Zero-range trimers of two identical ⁴¹K bosons and one ¹⁷⁴Yb atom

Two identical ⁴¹K bosons and one ¹⁷⁴Yb atom are at rest in the continuum, with orbital angular momentum L = 0. Units are such that ħ²/2m = 1 and 41/174. The ⁴¹K–¹⁷⁴Yb and ⁴¹K–⁴¹K pairs have zero-range s-wave forces, which act only while the third particle's wave number q is below Λ = 1. The scattering length is a₁ = −20, −200, −1000, ∞, 1000, 100 or 10 for the first, with a₂ = −300. Enclose the trimers' energies E = −B.

Bounds and ranges are rounded outwards (lower ends down, upper ends up), with λ and each entry of Schur's maximum rounded up. Percentage excesses come from the printed bounds.

Counting levels. Below the dimer threshold, the number of levels under −B equals the number of eigenvalues above 1 of the Skorniakov–Ter-Martirosian kernel K(q, q′) on 0 < q < Λ (Birman–Schwinger). With k = ħ²/2m, a pair ij and its spectator l have kinetic energy κp² + νq², where κ = kᵢ + kⱼ and ν = kₗ + kᵢkⱼ/κ, and d(q) is the pair's inverse scattering amplitude. Passing a particle k from a pair κ to a pair κ′ contributes w/(π sin φ) times the Legendre function Q₀(z) = artanh(1/z), where sin φ = k/√(κκ′) and w counts the exchanges:
⁴¹K–¹⁷⁴Yb has κ = 215/174 and ν ≈ 1.191, so d₁(q) = √(0.9636q² + 0.8093B) − 1/a₁;
⁴¹K–⁴¹K has κ = 2 and ν = 64/87, so d₂(q) = √((32/87)q² + (1/2)B) − 1/a₂;
w = 1 and sin φ ≈ 0.1907 give K₁₁ ≈ 1.669 Q₀[((215/174)q² + (215/174)q′² + B)/((41/87)qq′)]/√(d₁(q) d₁(q′));
w = √2 and sin φ ≈ 0.6361 give K₁₂ ≈ 0.7077 Q₀[(2q² + (215/174)q′² + B)/(2qq′)]/√(d₁(q) d₂(q′)).
K is symmetric, and its other blocks vanish. These decimals are rounded, and everything is calculated from the unrounded κ, ν and sin φ.

Scale invariance. At B = 1/a = 0 and without the cut-off, each block multiplies q^(is − 1/2) by 2w sinh(φs)/[s sin 2φ cosh(πs/2)], with q measured in units of √κ. At s = 0 these form the matrix [1.0250, 1.9865; 1.9865, 0], whose top eigenvalue is at most λ = 2.565. It falls to 1 at s₀ ∈ [1.06197, 1.06198], so when every a is infinite there is an Efimov tower, with energy ratios tending to exp(2π/s₀) ≈ 371.1. Since Q₀ is positive and falls as B grows, Schur's test rules out levels below −B if d(q) ≥ λq√(ν/κ) for all q < Λ. Take a₁ = 100, where the threshold is at B ≈ 0.0001236. The worst q is Λ, so B ≤ max of κ(λΛ√(ν/κ) + 1/a)² − νΛ², that is of 6.71 and 4.09.

Sharper tests. A trace of K² or K⁴ below 1 also excludes levels. For two-sided bounds, K is interpolated at n Gauss points on each of about 5 panels (more at shallower depths). Analyticity bounds the error in the Hilbert–Schmidt norm by a δ ∝ 3⁻ⁿ, and no eigenvalue moves by more. For the lowest level:
test | B ≥ | B ≤ | its excess over the best lower bound | time
Schur's test | – | 6.71 | 11594% | <0.01 s
tr K² < 1 | – | 0.101 | 76% | 0.04 s
tr K⁴ < 1 | – | 0.0642 | 12% | 0.04 s
n = 7, δ ≈ 0.11 | 0.032 | 0.10 | 74% | 0.07 s
n = 10, δ ≈ 0.0042 | 0.0561 | 0.0586 | 2.1% | 0.06 s
n = 14, δ ≈ 5.2×10⁻⁵ | 0.057367 | 0.057397 | 0.026% | 0.07 s
n = 19, δ ≈ 2.1×10⁻⁷ | 0.05738187 | 0.05738211 | 0.00042% | 0.1 s
At that level K's largest eigenvalues in size are about 1.000, −0.595, 0.187, −0.118 and 0.036; all but the 1 are slack in the traces. The leading eigenvector is 63% ⁴¹K–¹⁷⁴Yb and 37% ⁴¹K–⁴¹K. As the depth below threshold shrinks, the three highest eigenvalues rise (uncertified; the trace runs over all, unrounded):
depth | first | second | third | tr K²
6 | 0.0382 | 0.00014 | 7.5×10⁻⁷ | 0.001988
0.6 | 0.3591 | 0.0192 | 0.00127 | 0.1747
0.06 | 0.9877 | 0.1819 | 0.0348 | 1.369
0.006 | 1.503 | 0.4948 | 0.1536 | 3.426
0.0006 | 1.864 | 0.8468 | 0.3427 | 5.808
6×10⁻⁶ | 2.363 | 1.358 | 0.6498 | 10.09
6×10⁻⁸ | 2.531 | 1.466 | 0.7078 | 11.37

The spectrum, with n = 19 (14 for the last column) and up to five levels. Depths are measured from the threshold.
a₁ | threshold B | depths of the levels | any other is shallower than
−20 | 0 | [0.04000, 0.04001] | 1×10⁻⁹
−200 | 0 | [0.05269, 0.05270]; [3.752×10⁻⁵, 3.753×10⁻⁵] | 1×10⁻⁹
−1000 | 0 | [0.05392, 0.05393]; [8.941×10⁻⁵, 8.942×10⁻⁵] | 1×10⁻⁹
∞ | 0 | [0.05423, 0.05424]; [0.0001052, 0.0001053] | 1×10⁻⁹
1000 | 1.236×10⁻⁶ | [0.05454, 0.05455]; [0.0001211, 0.0001212]; [8.481×10⁻⁸, 8.483×10⁻⁸] | 1×10⁻⁹
100 | 0.0001236 | [0.05725, 0.05726]; [0.0002105, 0.0002106] | 1×10⁻⁸
10 | 0.01236 | [0.07830, 0.07832] | 1×10⁻⁶
At a₁ = −20, −200 and −1000 the trimer is Borromean, as no pair binds.